Order of two Bloch levels at M in a simple cubic lattice with space group Pm3̄

A particle in the infinite continuum has H = −∇² + V, with

V = C₁ + 0.4 C₂
C₁ = cos 2x + cos 2y + cos 2z
C₂ = cos(2x + z) + cos(2x − z) + cyclic

Lengths are in units of a/2π and energies of (2πħ/a)²/2m, for a cube of side a. Reciprocal vectors G = (h, j, l) have integer entries, and |G|² = h² + j² + l².

At Bloch vector k = (1/2, 1/2, 0), sector A is even under (x, y, z) → (−x, y, z), (x, −y, z) and (x, −y, −z). Sector B is even under (−x, y, z) and (x, y, −z), and odd under (x, −y, z). Bound their lowest levels, E_A and E_B, and Δ = E_B − E_A. “+ cyclic” adds the two images, under x → y → z → x, of all the terms before it in its sum.

Bounds are rounded outwards (lower ones down, upper ones up), and each term in a sum's upper bound is rounded up. Percentages and bounds on Δ come from the printed numbers.

Term by term V ≥ −(1×3 + 0.4×6) = −5.4, and subdividing the cell proves V ≥ v = −3.22.

Sector A has symmetrized waves of kinetic energy 0.5, 1.5, 2.5, …, of which eleven are needed.

function | kinetic energy t | mean square
f₁ = cos(x/2) cos(y/2) | 0.5 | 1/4
f₂ = cos(3x/2) cos(y/2) | 2.5 | 1/4
f₃ = cos(x/2) cos(3y/2) | 2.5 | 1/4
f₄ = cos(3x/2) cos(y/2) cos z | 3.5 | 1/8
f₅ = cos(3x/2) cos(3y/2) | 4.5 | 1/4
f₆ = cos(x/2) cos(y/2) cos 2z | 4.5 | 1/8
f₇ = cos(5x/2) cos(y/2) | 6.5 | 1/4
f₈ = cos(x/2) cos(5y/2) | 6.5 | 1/4
f₉ = cos(x/2) cos(3y/2) cos 2z | 6.5 | 1/8
f₁₀ = cos(5x/2) cos(y/2) cos z | 7.5 | 1/8
f₁₁ = cos(3x/2) cos(5y/2) | 8.5 | 1/4

C₁f₁ = (1/2) f₂ + (1/2) f₃ + f₆ + (1/2) f₇ + (1/2) f₈
C₂f₁ = (1/2) f₃ + f₄ + (1/2) f₅ + f₆ + (1/2) f₈ + f₉ + f₁₀ + (1/2) f₁₁
Vf₁ = 0.5 f₂ + 0.7 f₃ + 0.4 f₄ + 0.2 f₅ + 1.4 f₆ + 0.5 f₇ + 0.7 f₈ + 0.4 f₉ + 0.4 f₁₀ + 0.2 f₁₁

So f₁ has energy θ = 0.5, and squared couplings (after normalization) w₂ = 0.5² = 0.25, w₃ = 0.7² = 0.49, w₄ = 0.4²/2 = 0.08, w₅ = 0.2² = 0.04, w₆ = 1.4²/2 = 0.98, w₇ = 0.5² = 0.25, w₈ = 0.7² = 0.49, w₉ = 0.4²/2 = 0.08, w₁₀ = 0.4²/2 = 0.08 and w₁₁ = 0.2² = 0.04. W = V − v is nonnegative with mean 3.22 in f₁, so Cauchy–Schwarz gives W ≥ |Wf₁⟩⟨Wf₁|/⟨f₁, Wf₁⟩ (Aronszajn). This rank-one term lifts the lowest level of −∇² + v from −2.72 to at least E, for any E between that and the next level, −1.72, at which Σ w/(t + v − E) ≤ 3.22²/(E + 2.72) − 3.22. At E = −1.73 the left side is 0.74/1.01 + 0.08/2.01 + 1.02/3.01 + 0.82/5.01 + 0.08/6.01 + 0.04/7.01 ≤ 0.733 + 0.040 + 0.339 + 0.164 + 0.014 + 0.006 = 1.296 and the right is at least 7.253, so E_A ≥ −1.73. V averages 0 in f₃, so f₁ + u f₃ has energy (0.5 + 1.4 u + 2.5 u²)/(1 + u²), and u = −0.32 gives E_A ≤ 0.28.

Sector B starts at t = 0.5, 1.5, 2.5, …, of which eleven are needed.

function | t | mean square
g₁ = cos(x/2) sin(y/2) | 0.5 | 1/4
g₂ = cos(3x/2) sin(y/2) | 2.5 | 1/4
g₃ = cos(x/2) sin(3y/2) | 2.5 | 1/4
g₄ = cos(3x/2) sin(y/2) cos z | 3.5 | 1/8
g₅ = cos(3x/2) sin(3y/2) | 4.5 | 1/4
g₆ = cos(x/2) sin(y/2) cos 2z | 4.5 | 1/8
g₇ = cos(5x/2) sin(y/2) | 6.5 | 1/4
g₈ = cos(x/2) sin(5y/2) | 6.5 | 1/4
g₉ = cos(x/2) sin(3y/2) cos 2z | 6.5 | 1/8
g₁₀ = cos(5x/2) sin(y/2) cos z | 7.5 | 1/8
g₁₁ = cos(3x/2) sin(5y/2) | 8.5 | 1/4

C₁g₁ = (1/2) g₂ − (1/2) g₃ + g₆ + (1/2) g₇ + (1/2) g₈
C₂g₁ = −(1/2) g₃ + g₄ − (1/2) g₅ − g₆ + (1/2) g₈ + g₉ + g₁₀ + (1/2) g₁₁
Vg₁ = 0.5 g₂ − 0.7 g₃ + 0.4 g₄ − 0.2 g₅ + 0.6 g₆ + 0.5 g₇ + 0.7 g₈ + 0.4 g₉ + 0.4 g₁₀ + 0.2 g₁₁

Here θ = 0.5, and w₂ = 0.5² = 0.25, w₃ = 0.7² = 0.49, w₄ = 0.4²/2 = 0.08, w₅ = 0.2² = 0.04, w₆ = 0.6²/2 = 0.18, w₇ = 0.5² = 0.25, w₈ = 0.7² = 0.49, w₉ = 0.4²/2 = 0.08, w₁₀ = 0.4²/2 = 0.08 and w₁₁ = 0.2² = 0.04. Now W has mean 3.22, and E = −1.73 lies between −2.72 and −1.72. The sum is 0.74/1.01 + 0.08/2.01 + 0.22/3.01 + 0.82/5.01 + 0.08/6.01 + 0.04/7.01 ≤ 0.733 + 0.040 + 0.074 + 0.164 + 0.014 + 0.006 = 1.031, against 3.22²/0.99 − 3.22 ≥ 7.253, so E_B ≥ −1.73. V averages 0 in g₃, so g₁ + u g₃ has energy (0.5 − 1.4 u + 2.5 u²)/(1 + u²), and u = 0.32 gives E_B ≤ 0.28.

So far −2.01 ≤ Δ ≤ 2.01, which leaves the order open. Now let P project on a sector's n functions of least kinetic energy, listed above or not. Ritz's upper bound ignores the rest. Schur's lower bound keeps the couplings to them, but lowers V to −3.22 among them. Aronszajn's lowers W = V + 3.22 ≥ 0 to WP(PWP)⁻¹PW, and also bounds the second level, which Temple's inequality needs.

sector | n | Ritz (upper) | Schur | Aronszajn | Temple | (upper − best lower)/splitting | time
A | 1 | 0.50 | −1.73 | −1.73 | no bound | 2749% | 5 ms
A | 4 | 0.21 | −0.58 | −0.42 | no bound | 777% | 3 ms
A | 9 | 0.02 | −0.22 | −0.20 | −0.65 | 271% | 4 ms
A | 21 | −0.101 | −0.124 | −0.122 | −0.216 | 26% | 7 ms
A | 52 | −0.11657 | −0.11719 | −0.11718 | −0.12330 | 0.75% | 11 ms
A | 119 | −0.1170926 | −0.1170945 | −0.1170945 | −0.1171317 | 0.0023% | 34 ms
A | 264 | −0.11709427 | −0.11709428 | −0.11709428 | −0.11709429 | 1.2×10⁻⁵% | 0.2 s
B | 1 | 0.50 | −1.73 | −1.73 | no bound | 2749% | 4 ms
B | 4 | 0.21 | −0.39 | −0.28 | no bound | 604% | 4 ms
B | 9 | 0.13 | −0.18 | −0.14 | −0.86 | 333% | 5 ms
B | 21 | −0.026 | −0.040 | −0.039 | −0.114 | 16% | 5 ms
B | 52 | −0.03552 | −0.03607 | −0.03607 | −0.04246 | 0.68% | 12 ms
B | 119 | −0.0359870 | −0.0359888 | −0.0359888 | −0.0360276 | 0.0022% | 33 ms
B | 264 | −0.03598858 | −0.03598859 | −0.03598860 | −0.03598862 | 1.2×10⁻⁵% | 0.2 s

Hence 0.08110568 ≤ Δ ≤ 0.08110570, and A is lower. Among all the levels at this k (uncertified), E_A is band 1 and E_B is band 2.

First-order perturbation theory gives Δ = 0, missing the splitting. Second order gives 0.5 − 0.74/2 − 0.08/3 − 1.02/4 − 0.82/6 − 0.08/7 − 0.04/8 ≈ −0.3048 for A, which is provably too low, by about 231% of |Δ|. For B it gives 0.5 − 0.74/2 − 0.08/3 − 0.22/4 − 0.82/6 − 0.08/7 − 0.04/8 ≈ −0.1048, which is provably too low, by about 85% of |Δ|.

Against E_A ≈ −0.1171, at n = 9 the Ritz value, 0.0159, is 0.1330 too high and the Schur bound, −0.2165, is 0.0994 too low. The omitted part of the state has mean kinetic energy 7.0 and mean potential −0.5 (uncertified), where the bound assumes −3.22. Giving every omitted function the least of their kinetic energies, 6.5, makes the Schur bound −0.2471, which multiplies its error by 1.3. Using the floor −5.4 instead makes the Schur bound −0.4764, which multiplies its error by 3.6.